Moment hierarchy for a Kitaev–Heisenberg–Γ-type model on the hyperoctagon lattice, K = (1, 1), J = −0.3, Γ = 0.5

Spins 1/2 with Pauli matrices σ = (X, Y, Z) sit on the infinite hyperoctagon lattice (the cubic three-coordinated net (10,3)-a). Its 3D cell has twelve sites (A1 to A12), and A11(−1,0,1) is A11 shifted by (−1,0,1) cells. Each cell's 18 bonds form two symmetry classes:
class 1, K₁ = 1: x-bonds A1–A9, A4–A5, A6–A7, A8–A11(−1,0,1); y-bonds A1–A2, A3–A8, A5–A12(0,1,0), A7–A10; z-bonds A2–A6, A3–A4, A9–A12(0,0,1), A10–A11 (making chains)
class 2, K₂ = 1: x-bonds A2–A3, A10–A12; y-bonds A4–A6(−1,0,0), A9–A11(0,−1,1); z-bonds A1–A8(0,−1,0), A5–A7(−1,1,0) (making dimers)
H = Σ K σᵞᵢσᵞⱼ + J Σ σᵢ·σⱼ + Γ Σ (σᵅᵢσᵝⱼ + σᵝᵢσᵅⱼ) counts each bond once, with J = −0.3 and Γ = 0.5. Here γ is the bond's own axis, and α and β are the other two. Bound the ground-state energy per site, e.

Bounds and proved ranges are rounded outwards (lower ends down, upper ends up). Gaps and percentages come from the printed numbers.

Let k₁, k₂ be the means of ⟨σᵞσᵞ⟩ over each class, c₁, c₂ those of ⟨σ·σ⟩ over each class and g₁, g₂ those of ⟨σᵅσᵝ + σᵝσᵅ⟩ over each class. Then e = k₁ + 0.5 k₂ − 0.3 c₁ − 0.15 c₂ + 0.5 g₁ + 0.25 g₂. A symmetry that permutes the bonds' axes permutes X, Y and Z with them, by a rotation that includes time reversal if the permutation is odd. One bond is diagonal in Bell states, with levels −0.1, −1.3, −0.3, 1.7. Term by term, e ≥ −(3/2) × 1.3 = −1.9500.

Any state bounds e from above. These repeat a unit along the given cell vectors, perhaps with commuting or disjoint gates on top, so that interval arithmetic can evaluate them on the infinite lattice.
optimized unit | repeated by | e ≤
twelve unentangled spins | (1,0,0) (0,1,0) (0,0,1) | −1 + 10⁻⁶
twelve spins with 18 commuting gates exp(−iθSᶻSᶻ), one a bond, in local axes | (1,0,0) (0,1,0) (0,0,1) | −1.0571
one 16-site and one 8-site cluster | (1,1,0) (1,0,−1) (1,−1,0) | −1.0443
one 12-site cluster joined by three 4-site gates | (1,0,0) (0,1,0) (0,0,1) | −1.0663

The matrix ⟨P†Q⟩ over any list of operators is positive semidefinite in every state. A ground state averaged over symmetries keeps its energy, so entries can be equated under translations and 24 point operations, and many vanish or coincide by spin symmetries and time reversal. Optimizing over the remaining entries, or moments, is a semidefinite program, whose dual certificate is verified in interval arithmetic. The list is centred on A1, with 1 included, and reach is the sum of an operator's sites' distances from the centre, in bonds. For example, with A1, A9, A2, A8(0,−1,0) as sites 0 to 3, the matrix's real part includes
P \ Q | X₀ | X₁ | X₂ | iZ₀Y₃ | iZ₀Z₁
X₀ | 1 | k₁ | ⟨X₀X₂⟩ | ⟨Y₀Y₃⟩ | ⟨Y₀Z₁⟩
X₁ | k₁ | 1 | ⟨X₁X₂⟩ | 0 | ⟨Z₀Y₁⟩
X₂ | ⟨X₀X₂⟩ | ⟨X₁X₂⟩ | 1 | 0 | 0
iZ₀Y₃ | ⟨Y₀Y₃⟩ | 0 | 0 | 1 | ⟨Z₁Y₃⟩
iZ₀Z₁ | ⟨Y₀Z₁⟩ | ⟨Z₀Y₁⟩ | 0 | ⟨Z₁Y₃⟩ | 1

rung | operators added (how many) | moments | e ≥ | relative gap to −1.0663 | seconds
1 | X, Y, Z to reach 1 (12); H's own bond strings to reach 1 (15) | 25 | −1.2438 | 17% | <0.1
2 | X, Y, Z to reach 2 (30) | 115 | −1.2327 | 16% | <0.1
3 | other Pauli strings on bonds to reach 3 (36) | 391 | −1.1595 | 8.7% | 0.1
4 | products of spins two steps apart to reach 2 (81) | 1301 | −1.1375 | 6.7% | 1
5 | three-spin products to reach 2 (81) | 1301 | −1.1287 | 5.9% | 2
6 | X, Y, Z to reach 3 (66); H's own bond strings to reach 3 (45); three-spin products to reach 3 (243) | 5005 | −1.1076 | 3.9% | 43
Three-spin products live on connected triples.

Starting from rung 5's −1.1287, each group of operators is either dropped or extended by one shell, and the extensions' gains were used to choose rung 6:
operators | e ≥ if dropped | next reach (how many) | moments | e ≥ if extended
X, Y, Z | −1.1350 | 3 (66) | 2531 | −1.1177
H's own bond strings | −1.1301 | 3 (45) | 2371 | −1.1224
other Pauli strings on bonds | −1.1353 | 5 (84) | 3165 | −1.1233
products of spins two steps apart | −1.1397 | not run | – | –
three-spin products | −1.1375 | 3 (243) | 2371 | −1.1151
Dropping products of spins two steps apart costs most, 0.011 or 18% of that rung's gap. Of the extensions that were run, that of three-spin products gains most, 0.0136 or 22% of that rung's gap.

Rung 6 raises the −1.9500 found by hand to −1.1076, with a separate certificate that isn't printed. So −1.1076 ≤ e ≤ −1.0663, which is 0.0663 to 0.1076 below the unentangled state's −1. Diagonalizing 12 sites with periods (1,0,0) (0,1,0) (0,0,1) gives an uncertified −1.0774. Minimizing and maximizing a mean under rung 5 and e ≤ −1.0663 bounds it too.
symmetry-averaged mean | rung 6, uncertified | best trial state | proved range
k₁ | −0.435 | −0.479 | −0.617 to −0.160
k₂ | −0.434 | −0.230 | −0.810 to −0.020
c₁ | 0.241 | −0.240 | not run
c₂ | 0.251 | 0.922 | not run
g₁ | −0.461 | −0.457 | not run
g₂ | −0.460 | −0.710 | −0.926 to 0.056

At other values of Γ, rung 5 and a state with commuting gates, its repeating unit and angles chosen afresh for each row, give these bounds, beside some of the rung's uncertified means:
Γ | e ≥ | e ≤ | relative gap | g₁ | g₂
−0.1 | −1.0300 | −0.8532 | 21% | 0.03 | 0.03
0.1 | −1.0302 | −0.8512 | 21% | −0.03 | −0.03
0.3 | −1.0545 | −0.8987 | 17% | −0.14 | −0.14
0.7 | −1.2848 | −1.2339 | 4.1% | −0.59 | −0.59
0.9 | −1.4712 | −1.4242 | 3.3% | −0.65 | −0.65
1.3 | −1.8868 | −1.8297 | 3.1% | −0.74 | −0.74